Five quantum particles joined as a tree with two leaves: bounds from springs

Five distinguishable particles of mass 1, except that number 5 has mass 2, move in the two-dimensional continuum at zero total momentum. They are bonded along 12, 15, 23, 34, and H = Σpᵢ²/2mᵢ + Σ_bonds v(r), with ħ = 1. Bound the ground-state energy E for v = √r and v = r⁶.

Bounds are rounded outwards (lower ones down, upper ones up), and the constants in their formulas in the safe direction. Percentages come from the printed numbers.

If the kinetic energy is at least Σap², with each p conjugate to its bond, then E is at least the sum of the lowest levels e(a) of ap² + v. The naive split divides each particle's 1/2m equally among its bonds. Any springs kr²/2 on the bonds give a split that wastes nothing: if their ground state has ⟨r²⟩ = D on a bond, then a = kD²/2 and p = Σₗ⟨rₗ·r⟩pₗ/⟨r²⟩ (optimized Hall–Post). In the tables D, a and e are rounded down in turn, and sums count each bond of a row. For k = 1 the normal modes' z = ω² solve 2z⁴ − 15z³ + 36z² − 30z + 6 = 0, and are 0.288, 1.19, 2.46, 3.56, so Σω = ΣD ≈ 5.083.
bonds | naive a | D | a
12 | 1/4 + 1/4 = 1/2 | 1.283592 | 0.823804
15 | 1/4 + 1/4 = 1/2 | 1.146056 | 0.656722
23 | 1/4 + 1/4 = 1/2 | 1.294781 | 0.838228
34 | 1/4 + 1/2 = 3/4 | 1.358453 | 0.922697

For v = √r, scaling gives e(a) ≥ 1.51575 a^(1/5). The best springs obey k ∝ 1/D^(3/4), solved by iteration (0.03 s) and rounded.
bond | naive e | e at k = 1 | tuned k | D | a | e
12 | 1.3195 | 1.45811 | 0.88 | 1.363638 | 0.818183 | 1.45612
15 | 1.3195 | 1.39349 | 1 | 1.151438 | 0.662904 | 1.39610
23 | 1.3195 | 1.46318 | 0.87 | 1.389011 | 0.839267 | 1.46355
34 | 1.4310 | 1.49155 | 0.82 | 1.497945 | 0.919974 | 1.49067
Summing over bonds gives E ≥ 5.3895 (naive), 5.80633 (k = 1) and 5.80644 (tuned k). Parabolas α + 0.279 kr²/2 that touch v lie above it, so envelope theory gives Σα + Σω ≤ 3.7893 + 4.7882 × √0.279, and E ≤ 6.3185. A Gaussian with variances sD has ⟨H⟩ ≤ 1.1971/s + 4.6441 s^(1/4), so E ≤ 5.8408 at s = 1.02. Write it as exp(−ρ²/4s). Any function of this hyperradius ρ sees at most −0.59855∇² + 2.8282 √ρ in 8 dimensions, the operator that reproduces those terms, so E ≤ 5.8294. On a tree, a product of two-body ground states has no cross terms, so E ≤ 3 e(1) + e(3/4) ≤ 5.9783, as e(1) ≤ 1.51576. A sum of 50 Gaussians reaches 5.8108 (7.9 s).
Thus 5.80644 ≤ E ≤ 5.8108. Relative to the best upper bound, the three splits fall short by 7.3%, 0.077% and 0.075%, and the envelope misses by 8.7%. Tuning the springs closes 2% of the gap left at k = 1.

For v = r⁶, scaling gives e(a) ≥ 2.60938 a^(3/4). The best springs obey k ∝ D², solved by iteration (0.03 s) and rounded.
bond | naive e | e at k = 1 | tuned k | D | a | e
12 | 1.5515 | 2.25634 | 0.95 | 1.321569 | 0.829608 | 2.26825
15 | 1.5515 | 1.90359 | 0.84 | 1.244621 | 0.650614 | 1.89029
23 | 1.5515 | 2.28590 | 0.95 | 1.327358 | 0.836892 | 2.28317
34 | 2.1029 | 2.45658 | 1 | 1.360129 | 0.924975 | 2.46113
Summing over bonds gives E ≥ 6.7574 (naive), 8.90241 (k = 1) and 8.90284 (tuned k). Parabolas α + 3.33 kr²/2 that touch v lie below it, so envelope theory gives Σα + Σω ≥ −2.9950 + 4.9220 × √3.33, and E ≥ 5.9868. A Gaussian with variances sD has ⟨H⟩ ≤ 1.2306/s + 436.37 s³, so E ≤ 9.3707 at s = 0.175. Functions of its hyperradius see at most −0.61530∇² + 0.45456 ρ⁶ in 8 dimensions, so E ≤ 9.1562. On a tree, a product of two-body ground states has no cross terms, so E ≤ 3 e(1) + e(3/4) ≤ 9.9312, as e(1) ≤ 2.60939. A sum of 50 Gaussians reaches 8.9441 (1.6 s).
Thus 8.90284 ≤ E ≤ 8.9441. Relative to the best upper bound, the three splits fall short by 24%, 0.47% and 0.46%, and the envelope misses by 33%. Tuning the springs closes 1% of the gap left at k = 1.